Testing nine moments of four fermion modes

The c are fermion operators, and n = c†c. Does any state have these means?
  (a) ⟨n₂⟩ = 0.5, ⟨n₄⟩ = 0.75, ⟨n₁n₂⟩ = 0.25, ⟨n₁n₃⟩ = 0.2, ⟨n₁n₄⟩ = 0.65, ⟨n₂n₃⟩ = 0.3, ⟨n₂n₄⟩ = 0.15, ⟨n₄c†₁c₂⟩ = 0.25, ⟨c†₁c†₂c₄c₃⟩ = −0.35
  (b) ⟨n₂⟩ = 0.45, ⟨n₄⟩ = 0.7, ⟨n₁n₂⟩ = 0.25, ⟨n₁n₃⟩ = 0.15, ⟨n₁n₄⟩ = 0.35, ⟨n₂n₃⟩ = 0.1, ⟨n₂n₄⟩ = 0.4, ⟨n₄c†₁c₂⟩ = −0.2, ⟨c†₁c†₂c₄c₃⟩ = −0.35
  (c) ⟨n₂⟩ = 0.5, ⟨n₄⟩ = 0.5, ⟨n₁n₂⟩ = 0.1, ⟨n₁n₃⟩ = 0.4, ⟨n₁n₄⟩ = 0, ⟨n₂n₃⟩ = 0.1, ⟨n₂n₄⟩ = 0.4, ⟨n₄c†₁c₂⟩ = −0.3, ⟨c†₁c†₂c₄c₃⟩ = −0.3
  (d) ⟨n₂⟩ = 1, ⟨n₄⟩ = 0.5, ⟨n₁n₂⟩ = 0.7, ⟨n₁n₃⟩ = 0.3, ⟨n₁n₄⟩ = 0.4, ⟨n₂n₃⟩ = 0.1, ⟨n₂n₄⟩ = 0.2, ⟨n₄c†₁c₂⟩ = 0.4, ⟨c†₁c†₂c₄c₃⟩ = 0.4

(a) For A = x₁·c†₂c₃c₁ + x₂·c†₄c₂c₁ + x₃·n₄c₃ with real x, every state has ⟨A†A + AA†⟩ = xᵀMx ≥ 0 (the T2 condition). Here Mᵢⱼ is the real part of ⟨Oᵢ†Oⱼ + OⱼOᵢ†⟩, for the operators O in A. The given means are real, so the adjoint of each operator has the same mean:
  M₁₁ = ⟨n₂⟩ − ⟨n₁n₂⟩ + ⟨n₁n₃⟩ − ⟨n₂n₃⟩; M₁₂ = 0; M₁₃ = −⟨n₄c†₁c₂⟩
  M₂₂ = ⟨n₄⟩ + ⟨n₁n₂⟩ − ⟨n₁n₄⟩ − ⟨n₂n₄⟩; M₂₃ = ⟨c†₁c†₂c₄c₃⟩
  M₃₃ = ⟨n₄⟩
With the given numbers, M = [[0.15, 0, −0.25], [0, 0.2, −0.35], [−0.25, −0.35, 0.75]]. No principal 2 × 2 minor is negative. Completing squares,
  20xᵀMx = (1/3)(3x₁ − 5x₃)² + (1/4)(4x₂ − 7x₃)² − (67/12)x₃².

The squared forms are independent, so a negative coefficient makes xᵀMx negative for some x, and no state has these means. For example, A = n₄c₃ + c†₂c₃c₁ + c†₄c₂c₁ demands ⟨n₂⟩ + 2⟨n₄⟩ + ⟨n₁n₃⟩ − ⟨n₁n₄⟩ − ⟨n₂n₃⟩ − ⟨n₂n₄⟩ − 2⟨n₄c†₁c₂⟩ + 2⟨c†₁c†₂c₄c₃⟩ ≥ 0, but 0.5 + 2·0.75 + 0.2 − 0.65 − 0.3 − 0.15 − 2·0.25 + 2·(−0.35) = −0.1.

(b) With the given numbers, M = [[0.25, 0, 0.2], [0, 0.2, −0.35], [0.2, −0.35, 0.7]]. Completing squares,
  20xᵀMx = (1/4)(4x₂ − 7x₃)² + (1/5)(5x₁ + 4x₃)² − (29/20)x₃².

No state has these means: A = −n₄c₃ + c†₂c₃c₁ − 2c†₄c₂c₁ demands ⟨n₂⟩ + 5⟨n₄⟩ + 3⟨n₁n₂⟩ + ⟨n₁n₃⟩ − 4⟨n₁n₄⟩ − ⟨n₂n₃⟩ − 4⟨n₂n₄⟩ + 2⟨n₄c†₁c₂⟩ + 4⟨c†₁c†₂c₄c₃⟩ ≥ 0, but 0.45 + 5·0.7 + 3·0.25 + 0.15 − 4·0.35 − 0.1 − 4·0.4 + 2·(−0.2) + 4·(−0.35) = −0.05.

(c) With the given numbers, M = [[0.7, 0, 0.3], [0, 0.2, −0.3], [0.3, −0.3, 0.5]]. Completing squares,
  10xᵀMx = (1/2)(2x₂ − 3x₃)² + (1/2)(6x₁ + x₃)² − 11x₁².

No state has these means: A = −2n₄c₃ + c†₂c₃c₁ − 2c†₄c₂c₁ demands ⟨n₂⟩ + 8⟨n₄⟩ + 3⟨n₁n₂⟩ + ⟨n₁n₃⟩ − 4⟨n₁n₄⟩ − ⟨n₂n₃⟩ − 4⟨n₂n₄⟩ + 4⟨n₄c†₁c₂⟩ + 8⟨c†₁c†₂c₄c₃⟩ ≥ 0, but 0.5 + 8·0.5 + 3·0.1 + 0.4 − 0.1 − 4·0.4 + 4·(−0.3) + 8·(−0.3) = −0.1.

(d) With the given numbers, M = [[0.5, 0, −0.4], [0, 0.6, 0.4], [−0.4, 0.4, 0.5]]. Completing squares,
  10xᵀMx = (2/3)(3x₂ + 2x₃)² + (1/5)(5x₁ − 4x₃)² − (13/15)x₃².

No state has these means: A = 2n₄c₃ + c†₂c₃c₁ − c†₄c₂c₁ demands ⟨n₂⟩ + 5⟨n₄⟩ + ⟨n₁n₃⟩ − ⟨n₁n₄⟩ − ⟨n₂n₃⟩ − ⟨n₂n₄⟩ − 4⟨n₄c†₁c₂⟩ − 4⟨c†₁c†₂c₄c₃⟩ ≥ 0, but 1 + 5·0.5 + 0.3 − 0.4 − 0.1 − 0.2 − 4·0.4 − 4·0.4 = −0.1.